A quantum dot of 14 unit cubes in two layers

Layer 1:
· A B C ·
· D E F ·
G H I J K

Layer 2:
· L M · ·
· N · · ·
· · · · ·

Layers are stacked along z, with x to the right and y up the page. Bound the lowest eigenvalue λ of the continuum −∇² in the union of A to N, with ψ = 0 on its surface. How is the kinetic energy shared between the directions?

Bounds, including the ranges in percent, are rounded outwards (lower ones down, upper ones up). Gaps and those ranges come from the printed bounds.

Enlarging the dot lowers λ, so the enclosing 5×3×2 box gives λ ≥ π²(1/25 + 1/9 + 1/4) ≥ 3.958. The ball of the same volume 14, with a radius just under 1.4952, lies lower too (Faber–Krahn), so λ ≥ π²/1.4952² ≥ 4.414. Along a wall-to-wall chord of length ℓ, the kinetic energy is at least π²/ℓ² per unit probability. Summed over the axis-parallel chords through a point, 1/ℓ² is 1/9 + 1/9 + 1/4 = 17/36 in A, B and D; 1/4 + 1/4 + 1/4 = 3/4 in L; 1/25 + 1/9 + 1 = 259/225 in H, I and J; 1/9 + 1/9 + 1 = 11/9 in C, E and F; 1/4 + 1/4 + 1 = 3/2 in M and N; 1/25 + 1 + 1 = 51/25 in G and K. So λ ≥ 17π²/36 ≥ 4.660.

A plane section, which costs at least its own lowest level (certified separately), can replace two of the chords. Each cube then pays for its section and for the chord normal to it.

normal | sections and their lower bounds | a cheapest cube | λ ≥
x | ADHLN 4.69; BEIM 9.35; CFJ 10.96; G, K 19.73 | H: 4.69 + π²/25 | 5.08
y | ABCLM 4.69; DEFN 9.35; GHIJK 10.26 | A: 4.69 + π²/9 | 5.78
z | ABCDEFGHIJK 2.14; LMN 9.58 | A: 2.14 + π²/4 | 4.60

The inscribed 3×3×1 box ABCDEFHIJ gives λ ≤ 11π²/9 ≤ 12.07. A better trial state mixes the normalized ground states of three boxes, each extended by zero: u₁ on ABCDEFHIJ (3×3×1, level 12.07), u₂ on ABLM (2×1×2, level 14.81) and u₃ on ADLN (1×2×2, level 14.81). Where they overlap, (∫uᵢuⱼ, ∫∇uᵢ·∇uⱼ) is (0.174, 0.812) for u₁u₂ and u₁u₃; (0.360, 2.67) for u₂u₃. These are rounded to the safe side, and ψ = 2u₁ + u₂ + u₃ has ∫ψ² ≥ 8.112 and ∫|∇ψ|² ≤ 89.736, so λ ≤ 11.07.

Hersch's method gives each shared face its own number p, and adds p∫ψ² over that face to the energy on one side and −p∫ψ² on the other, which changes nothing in total. Each cube then separates into intervals with these Robin coefficients at their ends (∞ at walls), and λ is at least the lowest cube's level. The table gives each interval's two coefficients and its ground state, with rounded constants and coordinates measured within the cube, and adds up the exact levels, each rounded down.

cube | x ends: ground state | y | z | level ≥
A | (∞, 0.2): sin(1.69x) | (0.3, ∞): sin(1.74(1−y)) | (∞, 0.4): sin(1.79z) | 2.85 + 3.03 + 3.20 = 9.08
B | (−0.2, 2): sin(0.925(1−x) + 0.43) | (0.7, ∞): sin(1.92(1−y)) | (∞, 1.4): sin(2.15z) | 0.85 + 3.68 + 4.61 = 9.14
C | (−2, ∞): sinh(1.92(1−x)) | (0.4, ∞): sin(1.79(1−y)) | (∞, ∞): sin(πz) | −3.67 + 3.20 + 9.86 = 9.39
D | (∞, 0.8): sin(1.96x) | (1.8, −0.3): sin(0.794y + 0.42) | (∞, 1.4): sin(2.15z) | 3.83 + 0.63 + 4.61 = 9.07
E | (−0.8, 1.2): sinh(0.704(1−x) + 0.67) | (1.3, −0.7): sinh(0.509y + 0.41) | (∞, ∞): sin(πz) | −0.50 − 0.26 + 9.86 = 9.10
F | (−1.2, ∞): sinh(0.790(1−x)) | (0.9, −0.4): sin(0.346y + 0.37) | (∞, ∞): sin(πz) | −0.63 + 0.11 + 9.86 = 9.34
G | (∞, −3.2): sinh(3.19x) | (∞, ∞): sin(πy) | (∞, ∞): sin(πz) | −10.18 + 9.86 + 9.86 = 9.54
H | (3.2, 0.4): sin(1.43x + 0.42) | (∞, −1.8): sinh(1.68y) | (∞, ∞): sin(πz) | 2.03 − 2.82 + 9.86 = 9.07
I | (−0.4, 1.1): sin(0.459(1−x) + 0.39) | (∞, −1.3): sinh(0.978y) | (∞, ∞): sin(πz) | 0.21 − 0.96 + 9.86 = 9.11
J | (−1.1, 3.2): sinh(0.924(1−x) + 0.30) | (∞, −0.9): sin(0.542y) | (∞, ∞): sin(πz) | −0.86 + 0.29 + 9.86 = 9.29
K | (−3.2, ∞): sinh(3.19(1−x)) | (∞, ∞): sin(πy) | (∞, ∞): sin(πz) | −10.18 + 9.86 + 9.86 = 9.54
L | (∞, 0.8): sin(1.96x) | (0.8, ∞): sin(1.96(1−y)) | (−0.4, ∞): sin(1.26(1−z)) | 3.83 + 3.83 + 1.59 = 9.25
M | (−0.8, ∞): sin(0.759(1−x)) | (∞, ∞): sin(πy) | (−1.4, ∞): sinh(1.14(1−z)) | 0.57 + 9.86 − 1.31 = 9.12
N | (∞, ∞): sin(πx) | (∞, −0.8): sin(0.759y) | (−1.4, ∞): sinh(1.14(1−z)) | 9.86 + 0.57 − 1.31 = 9.12

Hence λ ≥ 9.07, set by D and H, which beats the planes' 5.78. Subdividing tightens this. Each row below uses the optimal p on its grid for the lower bound, and Rayleigh–Ritz with piecewise triquadratic functions for the upper one. Graded parts grow as 1:3:5 from both ends.

parts per side | numbers p | functions | lower | upper | gap/upper | time
1 | 19 | 39 | 9.14 | 10.33 | 12% | 10 ms
2 equal | 244 | 567 | 9.40 | 10.10 | 6.9% | 50 ms
4 equal | 2320 | 5775 | 9.67 | 10.02 | 3.5% | 0.7 s
4 graded | 2320 | 5775 | 9.76 | 10.00 | 2.4% | 0.7 s
6 graded | 8244 | 20999 | 9.86 | 9.98 | 1.2% | 7.0 s

Let T be the ground state's kinetic energy along one axis. Multiplying that term by t is the same as dividing lengths along the axis by √t, and the new level is at most 9.98 + (t − 1)T.

axis | t | lower | upper | hence
x | 0.64 | 8.62 | 8.82 | T ≤ 3.78
x | 1.44 | 10.71 | 10.94 | T ≥ 1.65
y | 0.64 | 8.62 | 8.82 | T ≤ 3.78
y | 1.44 | 10.71 | 10.94 | T ≥ 1.65
z | 0.64 | 7.67 | 7.81 | T ≤ 6.42
z | 1.44 | 11.46 | 11.73 | T ≥ 3.36

With 9.86 ≤ λ ≤ 9.98, T is 16% to 39% of λ along x (the best trial state has 26.0%), 16% to 39% of λ along y (the best trial state has 26.0%) and 33% to 66% of λ along z (the best trial state has 48.0%).